A quantum dot of 22 unit cubes in two layers

Layer 1:
A B · C
D E F G
H I J K
L M N O

Layer 2:
· · · ·
P Q R ·
S T · ·
U V · ·

Layers are stacked along z, with x to the right and y up the page. Bound the lowest eigenvalue λ of the continuum −∇² in the union of A to V, with ψ = 0 on its surface. Is the seven-point finite-difference eigenvalue a bound here?

Bounds are rounded outwards (lower ones down, upper ones up). Gaps come from the printed bounds.

Enlarging the dot lowers λ, so the enclosing 4×4×2 box gives λ ≥ π²(1/16 + 1/16 + 1/4) ≥ 3.701. The ball of the same volume 22, with a radius just under 1.7383, lies lower too (Faber–Krahn), so λ ≥ π²/1.7383² ≥ 3.266. Along a wall-to-wall chord of length ℓ, the kinetic energy is at least π²/ℓ² per unit probability. Summed over the axis-parallel chords through a point, 1/ℓ² is 1/16 + 1/16 + 1/4 = 3/8 in D, E, H, I, L and M; 1/16 + 1/9 + 1/4 = 61/144 in F; 1/9 + 1/9 + 1/4 = 17/36 in P and Q; 1/9 + 1/4 + 1/4 = 11/18 in S, T, U and V; 1/16 + 1/16 + 1 = 9/8 in G, K and O; 1/16 + 1/9 + 1 = 169/144 in J and N; and no less in A, B, C and R. So λ ≥ 3π²/8 ≥ 3.701.

A plane section, which costs at least its own lowest level (certified separately), can replace two of the chords. Each cube then pays for its section and for the chord normal to it.

normal | sections and their lower bounds | a cheapest cube | λ ≥
x | ADHLPSU, BEIMQTV 3.49; FJNR 9.35; CGKO 10.48 | D: 3.49 + π²/16 | 4.10
y | DEFGPQR 3.49; HIJKST, LMNOUV 4.69; AB 12.33; C 19.73 | D: 3.49 + π²/16 | 4.10
z | ABCDEFGHIJKLMNO 1.56; PQRSTUV 3.47 | D: 1.56 + π²/4 | 4.02

The inscribed 2×3×2 box DEHILMPQSTUV gives λ ≤ 11π²/18 ≤ 6.032. A better trial state mixes the normalized ground states of three boxes, each extended by zero: u₁ on DEHILMPQSTUV (2×3×2, level 6.032), u₂ on DEFGHIJKLMNO (4×3×1, level 11.59) and u₃ on DEFPQR (3×1×2, level 13.44). Where they overlap, (∫uᵢuⱼ, ∫∇uᵢ·∇uⱼ) is (0.360, 1.51) for u₁u₂; (0.290, 1.36) for u₁u₃; (0.191, 0.801) for u₂u₃. These are rounded to the safe side, and ψ = 20u₁ + 2u₂ + u₃ has ∫ψ² ≥ 446.164 and ∫|∇ψ|² ≤ 2651.004, so λ ≤ 5.942.

Hersch's method gives each shared face its own number p, and adds p∫ψ² over that face to the energy on one side and −p∫ψ² on the other, which changes nothing in total. Each cube then separates into intervals with these Robin coefficients at their ends (∞ at walls), and λ is at least the lowest cube's level. The table gives each interval's two coefficients and its ground state, with rounded constants and coordinates measured within the cube, and adds up the exact levels, each rounded down.

cube | x ends: ground state | y | z | level ≥
A | (∞, −0.5): sin(1.17x) | (−2.4, ∞): sinh(2.36(1−y)) | (∞, ∞): sin(πz) | 1.35 − 5.56 + 9.86 = 5.65
B | (0.5, ∞): sin(1.84(1−x)) | (−2.8, ∞): sinh(2.78(1−y)) | (∞, ∞): sin(πz) | 3.37 − 7.72 + 9.86 = 5.51
C | (∞, ∞): sin(πx) | (−3.7, ∞): sinh(3.70(1−y)) | (∞, ∞): sin(πz) | 9.86 − 13.66 + 9.86 = 6.06
D | (∞, −0.3): sin(1.35x) | (−0.4, 2.4): sin(0.783(1−y) + 0.32) | (∞, 0.3): sin(1.74z) | 1.82 + 0.61 + 3.03 = 5.46
E | (0.3, 1.5): cos(1.16x − 0.25) | (−0.3, 2.8): sin(0.938(1−y) + 0.32) | (∞, 0.4): sin(1.79z) | 1.35 + 0.87 + 3.20 = 5.42
F | (−1.5, 2.6): sinh(1.45(1−x) + 0.63) | (0.4, ∞): sin(1.79(1−y)) | (∞, 1.2): sin(2.09z) | −2.12 + 3.20 + 4.37 = 5.45
G | (−2.6, ∞): sinh(2.57(1−x)) | (0.4, 3.7): sin(1.46(1−y) + 0.38) | (∞, ∞): sin(πz) | −6.61 + 2.13 + 9.86 = 5.38
H | (∞, −0.2): sin(1.43x) | (0.7, 0.4): cos(0.995y − 0.61) | (∞, 0): sin(πz/2) | 2.05 + 0.99 + 2.46 = 5.50
I | (0.2, 2.1): sin(1.21(1−x) + 0.52) | (0.7, 0.3): cos(0.945y − 0.64) | (∞, 0.3): sin(1.74z) | 1.46 + 0.89 + 3.03 = 5.38
J | (−2.1, 2.2): sinh(2.10(1−x) + 1.9) | (0.6, −0.4): sinh(0.194y + 0.33) | (∞, ∞): sin(πz) | −4.41 − 0.04 + 9.86 = 5.41
K | (−2.2, ∞): sinh(2.14(1−x)) | (0.9, −0.4): sin(0.346y + 0.37) | (∞, ∞): sin(πz) | −4.58 + 0.11 + 9.86 = 5.39
L | (∞, −0.1): sin(1.50x) | (∞, −0.7): sin(0.921y) | (∞, −0.1): sin(1.50z) | 2.26 + 0.84 + 2.26 = 5.36
M | (0.1, 2.3): sin(1.18(1−x) + 0.47) | (∞, −0.7): sin(0.921y) | (∞, 0.4): sin(1.79z) | 1.39 + 0.84 + 3.20 = 5.43
N | (−2.3, 2.2): cosh(2.30(1−x) + 1.9) | (∞, −0.6): sin(1.05y) | (∞, ∞): sin(πz) | −5.30 + 1.10 + 9.86 = 5.66
O | (−2.2, ∞): sinh(2.14(1−x)) | (∞, −0.9): sin(0.542y) | (∞, ∞): sin(πz) | −4.58 + 0.29 + 9.86 = 5.57
P | (∞, −0.2): sin(1.43x) | (−0.4, ∞): sin(1.26(1−y)) | (−0.3, ∞): sin(1.35(1−z)) | 2.05 + 1.59 + 1.82 = 5.46
Q | (0.2, 2): sin(1.20(1−x) + 0.54) | (0, ∞): cos(πy/2) | (−0.4, ∞): sin(1.26(1−z)) | 1.43 + 2.46 + 1.59 = 5.48
R | (−2, ∞): sinh(1.92(1−x)) | (∞, ∞): sin(πy) | (−1.2, ∞): sinh(0.790(1−z)) | −3.67 + 9.86 − 0.63 = 5.56
S | (∞, −0.3): sin(1.35x) | (0.8, 0.4): cos(1.03y − 0.66) | (0, ∞): cos(πz/2) | 1.82 + 1.06 + 2.46 = 5.34
T | (0.3, ∞): sin(1.74(1−x)) | (0.6, 0): cos(0.705(1−y)) | (−0.3, ∞): sin(1.35(1−z)) | 3.03 + 0.49 + 1.82 = 5.34
U | (∞, −0.1): sin(1.50x) | (∞, −0.8): sin(0.759y) | (0.1, ∞): sin(1.63(1−z)) | 2.26 + 0.57 + 2.66 = 5.49
V | (0.1, ∞): sin(1.63(1−x)) | (∞, −0.6): sin(1.05y) | (−0.4, ∞): sin(1.26(1−z)) | 2.66 + 1.10 + 1.59 = 5.35

Hence λ ≥ 5.34, set by S and T, which beats the planes' 4.10. Subdividing tightens this. Each row below uses the optimal p on its grid for the lower bound, and Rayleigh–Ritz with piecewise triquadratic functions for the upper one. Graded parts grow as 1:3:5 from both ends.

parts per side | numbers p | functions | lower | upper | gap/upper | time
1 | 36 | 77 | 5.42 | 5.73 | 5.4% | 20 ms
2 equal | 408 | 971 | 5.50 | 5.66 | 2.8% | 80 ms
4 equal | 3744 | 9431 | 5.568 | 5.641 | 1.3% | 1.2 s
4 graded | 3744 | 9431 | 5.587 | 5.637 | 0.89% | 1.3 s
6 graded | 13176 | 33827 | 5.608 | 5.634 | 0.46% | 16 s

On a box, the seven-point Laplacian always underestimates λ. On this region it gives, in floating point:

spacing | inner points | eigenvalue | verdict
1/2 | 77 | 5.562 | too low
1/3 | 356 | 5.638 | too high
1/4 | 971 | 5.653 | too high
1/6 | 3737 | 5.655 | too high
1/8 | 9431 | 5.652 | too high

It errs on both sides, so it is no bound of either kind.